The 0–0 Franck–Condon factor for ⁹Be³¹P⁻ → ⁹Be³¹P

In the photodetachment of ⁹Be³¹P⁻, each electronic state has a vibrational Hamiltonian H = −B d²/dρ² + V on ρ = r/rₑ > 0, where r is the bond length and z = 1 − 1/ρ. In cm⁻¹, for the reduced mass 6.981 u, without rotation or electron spin:

⁹Be³¹P⁻ (³Π): rₑ = 1.983 Å, B = 0.6141, V = 203500z² − 181000z³ − 447000z⁴ − 398000z⁵ + 5200000z⁶, fitted to CCSD(T)/def2-TZVPPD energies from 1.69 to 2.46 Å.
⁹Be³¹P (⁴Σ⁻): rₑ = 2.095 Å, B = 0.5502, V = 158300z² − 167000z³ − 484000z⁴ − 687000z⁵ + 5600000z⁶, fitted to CCSD(T)/def2-TZVPP energies from 1.77 to 2.63 Å.

Outside those ranges each V is only made to keep a single well. These rounded numbers define the problem. Use energy bounds to enclose q, the squared overlap in r of the two exact ground states. All claims are about this model, not about experiment.

Bounds, including any figure marked "at least", are rounded outwards (lower ones down, upper ones up), with Eckart's ε − L and α rounded up, and β − L down. Percentages, ratios and ⟨V⟩ (as ε less the kinetic energy) come from the printed numbers, but ε − L for several functions does not.

If a trial state has energy ε, and L ≤ E₀ and ε < β ≤ E₁, then Eckart's inequality limits its angle α from the ground state: sin²α ≤ (ε − L)/(β − L), in radians. A better L is Temple's, ε − σ²/(β − ε), where σ² is the energy variance. Kratzer's potential D(z − η)² supplies a first L, and β, through its levels D(1 − η)²(1 − g/n²), with g = D/B and n = v + ½ + √(g + ¼).

For ⁹Be³¹P⁻, V ≥ 140750(z − 0.00044)² − 0.09 (g = 229200) gives L = 293.3, and V ≥ 141000(z − 0.001)² − 1 gives β = 876. The state ρ^572.67 exp(−571ρ) has kinetic energy 0.6141·571²/1144.34 = 174.967 and ⟨V⟩ ≈ 176.720, so ε ≤ 351.687. Then sin²α ≤ 58.4/582.7, and α ≤ 0.323. Its energy variance is 134.3, so Temple's bound is L = 351.430, which gives sin²α ≤ 0.257/524.5 and α ≤ 0.0222. On a grid, uncertified, α = 0.0057.

For ⁹Be³¹P, V ≥ 91640(z − 0.00063)² − 0.09 (g = 166560) gives L = 223.8, and V ≥ 92000(z − 0.002)² − 1 gives β = 667.7. The state ρ^531.8 exp(−530ρ) has kinetic energy 0.5502·530²/1062.6 = 145.446 and ⟨V⟩ ≈ 147.550, so ε ≤ 292.996. Then sin²α ≤ 69.2/443.9, and α ≤ 0.406. Its energy variance is 148.8, so Temple's bound is L = 292.598, which gives sin²α ≤ 0.398/375.1 and α ≤ 0.0326. On a grid, uncertified, α = 0.0072.

In r the trial states decay as exp(−287.94755r) and exp(−252.98329r), and peak at 1.9888 and 2.1021 Å. With I(n, k) = Γ(n)/kⁿ their overlap is

I(1105.47, 540.93084)/√(I(1146.34, 575.8951)·I(1064.6, 505.96658)) ≈ 0.65394 ≈ cos 0.85802.

Angles between states obey the triangle inequality, so with Temple's bounds the exact states are 0.85802 ± 0.0548 apart, and 0.37 ≤ q ≤ 0.49. The table's later rows mix in neighbouring powers of ρ, equally on both sides, and θ is the angle between the two trial states.

functions | L from | ε − L of ⁹Be³¹P⁻ | α of ⁹Be³¹P⁻ | ε − L of ⁹Be³¹P | α of ⁹Be³¹P | θ | q | width/0.428289 | time
1 | Kratzer | 58.4 | 0.323 | 69.2 | 0.406 | 0.8580 | [0.00, 0.99] | 231% | –
1 | Temple | 0.257 | 0.0222 | 0.398 | 0.0326 | 0.85802 | [0.37, 0.49] | 28% | 9 ms
3 | Temple | 0.256 | 0.0221 | 0.395 | 0.0325 | 0.85834 | [0.37, 0.49] | 28% | 10 ms
5 | Temple | 0.000143 | 0.000523 | 0.000554 | 0.00122 | 0.857411 | [0.4265, 0.4300] | 0.82% | 20 ms
7 | Temple | 2.11×10⁻⁵ | 0.000201 | 7.60×10⁻⁵ | 0.000451 | 0.8574007 | [0.4276, 0.4289] | 0.30% | 30 ms
9 | Temple | 4.05×10⁻⁸ | 8.79×10⁻⁶ | 4.04×10⁻⁷ | 3.29×10⁻⁵ | 0.85739973 | [0.428205, 0.428289] | 0.020% | 30 ms

Three functions gain almost nothing over one. From 1 to 9 functions the sum of Temple's two gaps shrinks 1500000-fold, but that of the angles, which go as their square roots, only 1300-fold. In the last row ⁹Be³¹P contributes 79% of the total. Harmonic states exp(−a(r − rₑ)²/2), with a₁ = 146.392 and a₂ = 122.212 Å⁻² and centres 0.112 Å apart, would give q = [2√(a₁a₂)/(a₁ + a₂)]·exp(−0.112²a₁a₂/(a₁ + a₂)) ≈ 0.43189, too high by at least 0.0036. In the Franck–Condon approximation, at least 57.1% of the transitions leave ⁹Be³¹P vibrationally excited. The nine functions put the zero-point energies in [351.62143, 351.62144] and [292.90793, 292.90794], so it changes by an amount in [−58.71351, −58.71349] cm⁻¹.

Gaps and ratios use the printed bounds unless stated. Intermediate decimals and uncertified values are each rounded from full precision.